The vertical singlet–triplet gap of divinyl ketone, by partitioning

Divinyl ketone, C₅H₆O, is the planar all-trans zigzag CH₂–CH–C(O)–CH–CH₂, numbered 1 to 5 in that order, with O6 on C3. Its chain bonds lie in the yz plane at ±30° to +y, with the even atoms towards +z, and all its angles are 120°. Its bonds, and their symmetric copies, are C1–C2 = 1.34, C2–C3 = 1.50, C3–O6 = 1.22 and C–H = 1.09 Å. Ĥ is the Coulomb Hamiltonian of 6 π electrons (38 more are frozen) in 6 orbitals: π₁² π₂² π₃² of Hartree–Fock (RHF) in cc-pVDZ, and the 3 virtual π combinations closest to the STO-3G space. Its rounded integrals define a finite-basis problem, not the continuum one. Energies are in mEh, with totals counted from E(RHF) = −267.671 Eh. The Fock levels are π₁ −544 (45% on O6), π₂ −385 (26% each on C2 and C4), π₃ −379 (24% on O6), π₄ 161 (28% on C3), π₅ 276 (26% each on C1 and C5) and π₆ 402 (35% on C3). Percentages are uncertified weights of orbitals on atoms and, below, of vectors in excitations i → a of the RHF determinant (only the largest are listed). The active orbitals are then relaxed to minimize the mean energy of the two states below (CASSCF), and keep their names.

Bound G = E(triplet) − E(singlet) between the lowest states of each spin in these orbitals (labels in C₂v), from growing sets of perturbatively selected configurations. Bounds are rounded outwards. Widths are taken from the printed bounds; other table entries, intermediate steps and diagnostics use unrounded values.

As an exception, the bounds on G come from the printed bounds on the two energies. The Ritz bound U is rounded up.

Each set starts from the heaviest configuration in its spin's lowest state, as found by an untimed diagonalization. The kept configurations give a Ritz bound U, with residual r. Replacing Ĥ's block among the others by anything smaller gives a lower bound, as a small Schur complement. Two choices are a flat floor q, and a scaled diagonal U + κ(D − U), with D each configuration's mean energy. The best q and κ are found from that whole block, and proved by Cholesky factorizations. For small r, the scaled bound is usually about U − e₂/κ, where e₂ = Σr²/(D − U) is the second-order correction.

The singlet (95 ¹A₁ states) starts from RHF's occupations. Its largest second-order terms are 8.64 (π₂ π₃ → π₄ π₅), 7.80 (π₁ π₃ → π₄ π₆) and 7.31 (π₁² → π₄²). With a residual norm of 243.92 and q = 187, the flat bound is 95.13 − √(91.87² + 243.92²) ≈ −165.6.
kept | ms | U | ‖r‖ | q | flat bound | e₂ | κ | scaled bound | state that limits κ
1 | 4 | 3.3 | 244 | 187 | −165.6 | 68.7 | 0.26 | −151.2 | 18% π₃² → π₄²
3 | 4 | −4.2 | 246 | 225 | −173.2 | 69.5 | 0.35 | −152.8 | 16% π₁ π₃ → π₄²
8 | 4 | −40.1 | 186 | 244 | −136.2 | 33.1 | 0.45 | −106.5 | 17% π₁ π₃ → π₄²
15 | 4 | −56.2 | 152 | 248 | −141.0 | 20.9 | 0.51 | −103.8 | 14% π₁ π₃ → π₄²
25 | 4 | −74.0 | 99.8 | 377 | −99.9 | 6.89 | 0.62 | −86.3 | 11% π₁ π₂² → π₄ π₅²
43 | 5 | −80.7 | 55.7 | 532 | −86.7 | 1.94 | 0.67 | −84.0 | 13% π₁ π₂ π₃ → π₄² π₅
With 25 kept, the scaled bound is 3.2 under the uncertified −83.055, and the flat one 17. Plain U − e₂ is no bound: with 1 kept it gives −65.4, above that −83.055.

The triplet (93 ³A₁ states) starts from π₃ → π₄. Left outside is a state that is 39% π₂ → π₅, too low for a useful κ. With a residual norm of 221.90 and q = 140, the flat bound is 166.81 − √(26.81² + 221.90²) ≈ −56.8.
kept | ms | U | ‖r‖ | q | flat bound | e₂ | κ | scaled bound | state that limits κ
1 | 2 | 193.7 | 222 | 140 | −56.8 | – | – | – | 39% π₂ → π₅
3 | 4 | 139.2 | 222 | 300 | −18.3 | 76.6 | 0.28 | −7.4 | 21% π₁ π₂ → π₄ π₅
6 | 4 | 105.1 | 195 | 323 | −15.0 | 41.2 | 0.34 | 8.9 | 23% π₁ π₂ → π₄ π₅
16 | 5 | 90.7 | 172 | 335 | −5.2 | 29.1 | 0.39 | 22.6 | 22% π₁ π₂ → π₄ π₅
25 | 4 | 73.7 | 125 | 351 | 16.5 | 15.5 | 0.44 | 38.1 | 21% π₁ π₃ → π₄²
42 | 5 | 59.3 | 67.7 | 550 | 48.6 | 3.61 | 0.62 | 52.6 | 29% π₁ π₂ → π₄ π₅
With 25 kept, the scaled bound is 16 under the uncertified 54.307, and the flat one 38. Plain U − e₂ is no bound: with 3 kept it gives 62.6, above that 54.307. Ignoring the signs outside the kept 25, as Gershgorin's discs do, would cut κ from 0.44 to −0.05.

Factorizations show that no other symmetry of either spin in this space falls below its bound. Row by row, with the better lower bound, G lies in [−60.1, 344.9], [−3.2, 292.0], [49.0, 211.6], [78.8, 194.5], [112.1, 160.0] and [133.3, 143.3]. The last is [3.62, 3.90] eV, with a width of 7.3% of the uncertified |G| = 137.4 mEh. In this space the singlet is lower, as row 3 is the first to show.

Varying C3–O6, with new orbitals and about 45% kept:
C3–O6 | singlet | energy | triplet | energy | G
1.10 Å | ¹A₁, 88% RHF's occupations | [−60.3, −57.7] | ³A₁, 54% π₃ → π₄ | [86.2, 90.1] | [143.9, 150.4]
1.22 Å | ¹A₁, 87% RHF's occupations | [−84.0, −80.7] | ³A₁, 60% π₃ → π₄ | [52.6, 59.3] | [133.3, 143.3]
1.30 Å | ¹A₁, 85% RHF's occupations | [−72.7, −68.0] | ³A₁, 67% π₃ → π₄ | [51.7, 61.3] | [119.7, 134.0]
1.50 Å | ¹A₁, 80% RHF's occupations | [−1.7, 6.2] | ³A₁, 76% π₃ → π₄ | [85.6, 97.8] | [79.4, 99.5]